Two-dimensional He⁺ in an anisotropic trap, odd in x and z: finding a lower bound with a short, complete proof

An electron moves in the xz plane at distance r from a charge 2 fixed at the origin, and at distance ρ from the z axis. A harmonic trap centred on the origin has frequency 0.08 along z and 0.25 across. E is the lowest level that is odd in x and z. In atomic units
  H = −∇²/2 + V, with V = −2/r + ρ²/32 + 2z²/625.
A large variational calculation gives a computed E, which guides the searches but is not used in the proofs. The task is to prove a lower bound without a basis set, and to find an upper bound.

The configurations are 0 ≤ ρ ≤ r, and V = −2/r + 2r²/625 + 561ρ²/20000. The lowest state is unique and has no nodes beyond those that its symmetry forces, so it is χ times a function of r and ρ², where χ = xz. As ∇²χ = 0, ∇²(χf) = χΔf, where Δf = ∇²f + 2∇χ·∇f/χ. Then, off the axis,
  |∇r|² = 1, |∇ρ|² = 1, ∇r·∇ρ = ρ/r, Δr = 5/r, Δρ = 2/ρ.

The local energy of φ = χ exp(−S) is
  W = Hφ/φ = V + ΔS/2 − |∇S|²/2.
For any state ψ of this form, integration by parts gives ⟨ψ|H − W|ψ⟩ = ∫|∇ψ − ψ∇φ/φ|²/2 ≥ 0, so E ≥ inf W (Barta's inequality). Here S must be finite inside the region. It may have cusps, but no kink across a line, which would add a delta function to W. To be checked by hand, the proof must be short, so allow at most 15 terms in the numerator of W minus a constant, as one fraction in r and ρ. Limits are for ε → 0⁺. Proved bounds are rounded outwards.

A beam search adds simple terms to S one at a time, within that limit, with constants sized from the variational calculation. At each step it keeps up to three forms of S, judged by their gap to the computed E and the length of the numerator, and in all it tries about 90. The steps below retrace the winning form, and show in hindsight that all but the last fall short of the final bound. Each new term is compared with others that are picked afterwards, from those that do clearly worse, or from the best few of those that are too long for the search.

Start with S = αr, for which
  W = (5α − 4)/(2r) − α²/2 + 2r²/625 + 561ρ²/20000.
A search over simple configurations finds one that bounds inf W from above.
  At r = 3, ρ = 1 (at 19° to the axis), W is W₁ = −α²/2 + 5α/6 − 36589/60000.
So inf W ≤ W₁, which is concave. Whatever the coefficients, that is at most −0.26.

Some candidates for a term βf, with all the coefficients optimized (computed):
  f | terms in the numerator | best β | inf W
  r²ρ²/(5 + r²) | 22 | 0.063 | −0.179
  ρ²/(10 + ρ²) | 16 | 0.46 | −0.208
  ρ⁴/r³ | 9 | no gain (meaning under about 1% of what is left to gain)
  ln(5 + r²) | 10 | −0.55 | −0.282
  r² − ρ² | 6 | −0.036 | −0.220
Another candidate within the limit, ρ², does better at this step. But the winning form has f = r² − ρ², for which Δf = 6, so that S = αr + β(r² − ρ²) and
  W = (5α − 4)/(2r) + 3β + 2r²/625 + (561 − 40000β²)ρ²/20000 − (α + 2βr)²/2 + 2βρ²(α + 2βr)/r.
A search over simple configurations finds a few that bound inf W from above.
  At r = 3, ρ = 1 (at 19° to the axis), W is W₁ = −α²/2 − 16αβ/3 − 16β² + 5α/6 + 3β − 36589/60000.
  At r = 2, ρ = 2 (perpendicular to the axis), W is W₂ = −α²/2 + 5α/4 + 3β − 7/8.
So inf W ≤ 2W₁/3 + W₂/3 = −α²/2 − 32αβ/9 − 32β²/3 + 35α/36 + 3β − 62839/90000, which is concave. Whatever the coefficients, that is at most −0.213.

Some candidates for a term γf, with all the coefficients optimized (computed):
  f | terms in the numerator | best γ | inf W
  r² | 6 | 0.056 | −0.178
  r²/(5 + r²) | 22 | −1.0 | −0.186
  r²/(5 + r) | 14 | 0.54 | −0.194
  ρ⁴/r² | 12 | −0.0019 | −0.217
The winning form has f = r², for which Δf = 12, so that S = αr + β(r² − ρ²) + γr² and
  W = (5α − 4)/(2r) + 3β + 6γ + 2r²/625 + (561 − 40000β²)ρ²/20000 − (α + 2βr + 2γr)²/2 + 2βρ²(α + 2βr + 2γr)/r.
A search over simple configurations finds a few that bound inf W from above.
  At r = ε, ρ = ε (at the origin, perpendicular to the axis), εW tends to C₁ = 5α/2 − 2, which must not be negative.
  At r = 4, ρ = 1 (at 14° to the axis), W is W₁ = −α²/2 − 15αβ/2 − 8αγ − 30β² − 60βγ − 32γ² + 5α/8 + 3β + 6γ − 1683/4000.
  At r = 2, ρ = 2 (perpendicular to the axis), W is W₂ = −α²/2 − 4αγ − 8γ² + 5α/4 + 3β + 6γ − 7/8.
So inf W ≤ 2W₁/5 + 3W₂/5 + C₁/28 = −α²/2 − 3αβ − 28αγ/5 − 12β² − 24βγ − 88γ²/5 + 61α/56 + 3β + 6γ − 53531/70000, which is concave. Whatever the coefficients, that is at most −0.168.

Some candidates for a term δf, with all the coefficients optimized (computed):
  f | terms in the numerator | best δ | inf W
  rρ²/(5 + r) | 17 | 0.065 | −0.149
  ln(3 + r) | 10 | −0.29 | −0.177
  ρ²/r | 10 | −0.038 | −0.162
  ρ⁴/r² | 12 | −0.0074 | −0.164
  ln(20 + r²) | 14 | 0.20 | −0.176
The winning form has f = ρ²/r, for which Δf = 6/r − 7ρ²/r³, so that S = αr + β(r² − ρ²) + γr² + δρ²/r.
The optimum has α ≈ 0.845, β ≈ −0.0526, γ ≈ 0.0639 and δ ≈ −0.0375. To leave room to round the coefficients, aim for E ≥ −0.164.

Round the coefficients to fractions one at a time, optimizing the rest again. Repeat with larger denominators, and keep the shortest proof found. With S = 169r/200 − 21(r² − ρ²)/400 + 13r²/200 − 3ρ²/(80r),
  ∂S/∂r = 169/200 + 3ρ²/(80r²) + r/40
  ∂S/∂ρ = 21ρ/200 − 3ρ/(40r)
  ΔS = 4/r + 21ρ²/(80r³) + 93/200
Multiply W + 0.164 by D = 320000r⁴, which is positive, one part at a time:
  D(V + 0.164) = −640000r³ + 52480r⁴ + 1024r⁶ + 8976r⁴ρ²
  DΔS/2 = 640000r³ + 42000rρ² + 74400r⁴
  D|∇S|²/2 = (338r² + 15ρ² + 10r³)² + 12ρ²(338r² + 15ρ² + 10r³)(7r − 5) + 36r²ρ²(7r − 5)²
    = 114244r⁴ − 9240r²ρ² − 675ρ⁴ + 6760r⁵ + 25572r³ρ² + 1260rρ⁴ + 100r⁶ + 2604r⁴ρ²
  N = D(W + 0.164) = 42000rρ² + 12636r⁴ + 9240r²ρ² + 675ρ⁴ − 6760r⁵ − 25572r³ρ² − 1260rρ⁴ + 924r⁶ + 6372r⁴ρ²
W is lowest near r = 3.7, ρ = 0, so try simple squares, including some that are small there, along with factors that can't be negative in any configuration, and choose among them by linear programming:
  N = 2ρ²(325r + 380r² + 9ρ²)(8 − 3r)² + 70r²(11 − 3r)²(r² − ρ²) + 65r⁴(11 − 3r)²/2 + 9(23r² + 53ρ² + 44rρ² + 18r²ρ²)(r² − ρ²) + 400rρ² + 53r⁴/2 + 5r⁵ + 42r³ρ² + 3r⁶/2
In the final forms, every term is a product of squares and of factors that are nonnegative in the allowed ranges, so W ≥ −0.164 everywhere, and E ≥ −0.164.

For an upper bound, try ψ = χP exp(−S), with S = αr and P a polynomial. With the parameters optimized (computed), a constant polynomial gives −0.1258.
For one more term in it, eight candidates are tried. The best, and a few of those that do clearly worse, would give:
  r²: −0.1351
  ρ²: −0.1398
  r³: −0.1319
  r⁴: −0.1305
Keep ρ².
The other seven are tried for the next term, and are listed in the same way:
  r: −0.1427
  ρ⁴: −0.1422
  r³: −0.1398
Keep r.

Take S = 5r/4 and P = 13 − 2ρ² + 13r. By the variational principle E ≤ ⟨WP² + |∇P|²/2⟩/⟨P²⟩, where ⟨X⟩ is the mean of X with weight |χ|² exp(−2S). Here
  W = V + ΔS/2 − |∇S|²/2 = 9/(8r) − 25/32 + 2r²/625 + 561ρ²/20000
  P² = 169 + 338r + 169r² − 52ρ² − 52rρ² + 4ρ⁴
  |∇P|²/2 = 169/2 − 52ρ²/r + 8ρ²
Averaged over directions with weight |χ|², ρ² → r²/2, ρ⁴ → 5r⁴/16 and ρ⁶ → 7r⁶/32. The radial integral has the weight r⁵, with r from 0 to ∞. Every integrand is then a polynomial times an exponential, and ∫rⁿ exp(−kr) = n!/kⁿ⁺¹.
With the exact means, ⟨P²⟩ ≈ 1478.8 and ⟨WP² + |∇P|²/2⟩ ≈ −210.89, which proves E ≤ −0.1426.

Together, −0.164 ≤ E ≤ −0.1426, a window of 0.0214.